Local energies of the spin-(½, 1) Ising chain with a field along x

Each cell n ∈ ℤ has spins aₙ and bₙ of lengths ½ and 1 (ħ = 1), and

H = Σₙ [aᶻₙbᶻₙ + bᶻₙaᶻₙ₊₁ − 0.5 (aˣₙ + bˣₙ)].

Bound the ground-state energy per cell, e, by Barta's inequality with Jastrow functions.

Bounds are rounded outwards (lower ones down, upper ones and ⟨H⟩ up), but a fraction's decimal after ≈ is rounded to the nearest. Gaps come from the printed bounds.

No off-diagonal element in the z basis is positive. The ground state is then nonnegative, so for any ψ > 0, e is an average of the local energy Hψ/ψ per cell over configurations, and at least its minimum. For spins of length s and z component m, put ψ = φ Π √binomial(2s, s + m). A step from m to m ± 1 then contributes s ∓ m in place of a square root. A pattern lists the sites in the order a₁, b₁, a₂, … and repeats. In patterns, +, 0 and − are m = 1, 0 and −1.

For φ = 1 the local energy is 0.25 on ↑+, −0.75 on ↑0, −1.75 on ↑−, −0.25 on ↑+↑0 and −1.25 on ↑0↑−, and a search of all patterns finds nothing lower than −1.75.

For φ = Πₙ u^((bᶻₙ)²), lowering aᶻₙ multiplies φ by 1; lowering bᶻₙ, by u^(−2bᶻₙ + 1) (with the values before the move).

pattern | local energy | at u = 7/3
↑+ | 0.75 − 0.5u⁻¹ | 0.5357
↑0 | −0.25 − 0.5u | −1.4167
↑− | −1.25 − 0.5u⁻¹ | −1.4643
↑+↑0 | 0.25 − 0.25(u⁻¹ + u) | −0.4405
↑0↑− | −0.75 − 0.25(u⁻¹ + u) | −1.4405

Each piece of the local energy depends on at most two consecutive spins, so a configuration is a path through overlapping words, and the lowest is a cycle. The table shows a few, including the lowest from a search of them all, the pattern ↑−, so e ≥ −41/28 ≈ −1.4643.

For φ = Πₙ u^(2 (aᶻₙbᶻₙ + bᶻₙaᶻₙ₊₁)) v^((bᶻₙ)²), lowering aᶻₙ multiplies φ by u^(−2bᶻₙ₋₁ − 2bᶻₙ); lowering bᶻₙ, by u^(−2aᶻₙ − 2aᶻₙ₊₁) v^(−2bᶻₙ + 1).

pattern | local energy | at u = 2/3, v = 4/3
↑+ | 1 − 0.25u⁻⁴ − 0.5u⁻²v⁻¹ | −1.1094
↑0 | −0.25 − 0.25(u⁻²v + u²v) | −1.1481
↑− | −1 − 0.5u²v⁻¹ − 0.25u⁴ | −1.2160
↑+↑0 | 0.5 − 0.25(u⁻²v⁻¹ + u⁻²) − 0.125(u⁻²v + u²v) | −0.9334
↑0↑− | −0.5 − 0.125(u⁻²v + u²v) − 0.25(u²v⁻¹ + u²) | −1.1435

With words of three spins, the search finds no cycle below the pattern ↑−, so e ≥ −197/162 ≈ −1.2160.

For φ = Πₙ u^(2 (aᶻₙbᶻₙ + bᶻₙaᶻₙ₊₁)) v^(2 aᶻₙaᶻₙ₊₁) w^((bᶻₙ)²) t^(bᶻₙbᶻₙ₊₁), lowering aᶻₙ multiplies φ by u^(−2bᶻₙ₋₁ − 2bᶻₙ) v^(−2aᶻₙ₋₁ − 2aᶻₙ₊₁); lowering bᶻₙ, by u^(−2aᶻₙ − 2aᶻₙ₊₁) w^(−2bᶻₙ + 1) t^(−bᶻₙ₋₁ − bᶻₙ₊₁).

pattern | local energy | at u = 11/16, v = 6/5, w = 14/11, t = 15/13
↑+ | 1 − 0.25u⁻⁴v⁻² − 0.5u⁻²w⁻¹t⁻² | −0.4014
↑0 | −0.25(u⁻²w + v⁻² + u²w) | −0.9972
↑− | −1 − 0.5u²w⁻¹t⁻² − 0.25u⁴v⁻² | −1.1783
↑+↑0 | 0.5 − 0.25(u⁻²v⁻² + u⁻²w⁻¹) − 0.125(u⁻²wt⁻² + u²wt²) | −0.6358
↑0↑− | −0.5 − 0.125(u⁻²wt² + u²wt⁻²) − 0.25(u²v⁻² + u²w⁻¹) | −1.179503
↑+↓0↓+ | −(1/12)(u⁻⁴v² + u⁻²wt² + u²wt⁻²) − (1/3)w⁻¹t⁻¹ − (1/6)u² | −1.1793

With words of five spins, the search finds no cycle below the pattern ↑0↑−, so e ≥ −1.1796.

A matrix-product state of bond dimension 8 gives e ≤ −1.15469. Each row below optimizes one factor for every product of z components of its type and of even degree. Distances count places in the order above. The factors printed above were simplified, so a row of the same type can do better. A gap is the distance to −1.15469 as a fraction of |e| ≈ 1.15469.

products | factors | e ≥ | gap | some lowest patterns | ⟨H⟩ in ψ | time
one site | 1 | −1.458 | 26% | ↓+, ↓0 | −0.603 | 0.01 s
pairs, distance ≤ 1 | 3 | −1.202 | 4.1% | ↑+, ↑−, ↓+ | −1.048 | 0.01 s
pairs, distance ≤ 2 | 5 | −1.179 | 2.1% | ↑−, ↓+, ↓+↓0 | −1.086 | 0.02 s
pairs, distance ≤ 3 | 7 | −1.177 | 1.9% | ↑−, ↓+, ↑+↓+ | −1.096 | 0.04 s
pairs, distance ≤ 4 | 9 | −1.174 | 1.7% | ↑−, ↓+, ↑+↓+ | −1.102 | 0.1 s
pairs, distance ≤ 5 | 11 | −1.173 | 1.6% | ↑−, ↓+, ↑+↓+↑− | not computed | 0.4 s
degree ≤ 4, distance ≤ 2 | 9 | −1.1636 | 0.77% | ↑−, ↓+, ↓0 | −1.104 | 0.04 s
degree ≤ 4, distance ≤ 3 | 19 | −1.1596 | 0.43% | ↑+, ↑−, ↓+ | −1.127 | 0.1 s

So local energies and that state give −1.1596 ≤ e ≤ −1.15469. The lower bound comes from the optimized factors of the row “degree ≤ 4, distance ≤ 3”, by a separate certificate that is not printed. For comparison, locally translation-invariant density matrices on five spins give e ≥ −1.1560 (0.2 s), a gap of 0.00131, which is 3.7 times narrower than the 0.00491 of local energies. Altogether, with those density matrices, −1.1560 ≤ e ≤ −1.15469.